Proving the ground-state spin of a ligand-centred triangle of three spin-1 ions, with an extra electron as the crystal field varies

The cluster has eight orbitals and 11 electrons, with model parameters in eV:
- ions A, B and C: orbitals d₁ and d₂ at ε = −11; U = 8, J = 1
- ligand L: orbitals x and y at ε = −6; U = 3, J = 0.6
Each atom has Σ εᵢnᵢ + U Σ nᵢ↑nᵢ↓, plus Kanamori's (U − 5J/2)nᵢnⱼ − 2J Sᵢ·Sⱼ + J(c†ᵢ↑c†ᵢ↓cⱼ↓cⱼ↑ + h.c.) for each pair of its orbitals. The hopping −t Σσ (c†ᵢσ cⱼσ + h.c.) has t = 0.8 for A(d₁)–L(x); t = −0.4 for B(d₁)–L(x) and C(d₁)–L(x); t = 0.69 for B(d₁)–L(y); t = −0.69 for C(d₁)–L(y).

Let H(λ) be this Hamiltonian with λ eV added to the levels of A(d₁), B(d₁) and C(d₁). E(S) is the finite model's lowest energy with 11 electrons and total spin S. Which spin is lowest at each point of 0 ≤ λ ≤ 4?

Lower bounds are rounded down, intervals where the spin is proved are rounded inwards, and those that contain a crossing outwards. Percentages come from the printed intervals.

Values on a grid prove nothing in between, but each E is a minimum of functions linear in λ, and so is concave. It therefore lies above the chord through any two lower bounds, between their points, and below the straight line ⟨H(λ)⟩ of any one trial state, whose slope is that state's occupation of the raised orbitals. The lower bounds below come from verified Cholesky factorizations (the numbers of multiplets are 1008 for S = 1/2 and 56 for S = 5/2; 4.6 s in all), and the lines from the lowest state at each point, rounded upwards.

λ | E(1/2) ≥ | line above E(1/2) | E(5/2) ≥ | line above E(5/2) | other spins ≥
0 | −60.4878 | −60.4877 + 4.1355λ | −60.5745 | −60.5744 + 4.1558λ | −60.5327
0.2 | −59.8564 | −60.4791 + 3.1143λ | −59.8433 | −60.4646 + 3.1068λ | −59.8548
0.5 | −58.9245 | −60.4739 + 3.099λ | −58.9134 | −60.4599 + 3.0931λ | −58.9231
0.8 | −57.9967 | −60.4658 + 3.0865λ | −57.9873 | −60.4526 + 3.0818λ | −57.9955
1 | −57.3802 | −60.4595 + 3.0795λ | −57.3716 | −60.4468 + 3.0753λ | −57.3790
2 | −54.3146 | −60.4228 + 3.0542λ | −54.3090 | −60.4129 + 3.052λ | −54.3138
2.2 | −53.7041 | −60.4152 + 3.0506λ | −53.6990 | −60.4058 + 3.0486λ | −53.7034
2.3 | −53.3991 | −60.4115 + 3.049λ | −53.3942 | −60.4023 + 3.0471λ | −53.3985
2.5 | −52.9087 | −56.322 + 1.3654λ | −52.7851 | −60.3953 + 3.0442λ | −52.8556
4 | −51.0016 | −55.7983 + 1.1993λ | −48.2315 | −60.3471 + 3.029λ | −49.6194

The lines above E(1/2) from λ = 2.5 and 4 meet at λ ≈ 3.15292, at a height of −52.0170. The nearest rival chord, under the other spins, is at −51.4469 there and clears both ends too, so S = 1/2 on that whole interval. Between λ = 0 and 0.2, the chord under the other spins minus the line −60.5744 + 4.1558λ above E(5/2) goes from 0.0417 to −0.11156, which gives S = 5/2 from 0 up to 0.05. Between λ = 2.5 and 2.3, the chord under the other spins minus the line −56.322 + 1.3654λ above E(1/2) goes from 0.0529 to −0.21692, which gives S = 1/2 from 2.5 down to 2.47. The points were chosen one at a time, each near the middle of a stretch that was still open, skipping any where the two lowest E(S) nearly tie numerically at both ends. Using every interval's chords and the lines from its two ends, they decide this much:

point added | proved | share of the range left open
0 and 4 | S = 5/2 on (0, 0.02); S = 1/2 on (3.1, 4) | 77%
2 | S = 5/2 on (0, 0.03); S = 1/2 on (1.99, 2) and (2.8, 4) | 69%
1 | S = 5/2 on (0, 0.04); S = 1/2 on (0.99, 1.06), (1.95, 2) and (2.8, 4) | 66%
0.5 | S = 5/2 on (0, 0.04); S = 1/2 on (0.49, 0.62), (0.89, 1.06), (1.95, 2) and (2.8, 4) | 60%
2.5 | S = 5/2 on (0, 0.04); S = 1/2 on (0.49, 0.62), (0.89, 1.06), (1.95, 2) and (2.47, 4) | 52%
2.2 | S = 5/2 on (0, 0.04); S = 1/2 on (0.49, 0.62), (0.89, 1.06), (1.95, 2.2) and (2.47, 4) | 47%
0.2 | S = 5/2 on (0, 0.05); S = 1/2 on (0.2, 0.62), (0.89, 1.06), (1.95, 2.2) and (2.47, 4) | 40%
0.8 | S = 5/2 on (0, 0.05); S = 1/2 on (0.2, 1.06), (1.95, 2.2) and (2.47, 4) | 33%
2.3 | S = 5/2 on (0, 0.05); S = 1/2 on (0.2, 1.06), (1.95, 2.3) and (2.47, 4) | 30%

The sextet and the doublet cross somewhere in 0.05 ≤ λ ≤ 0.20.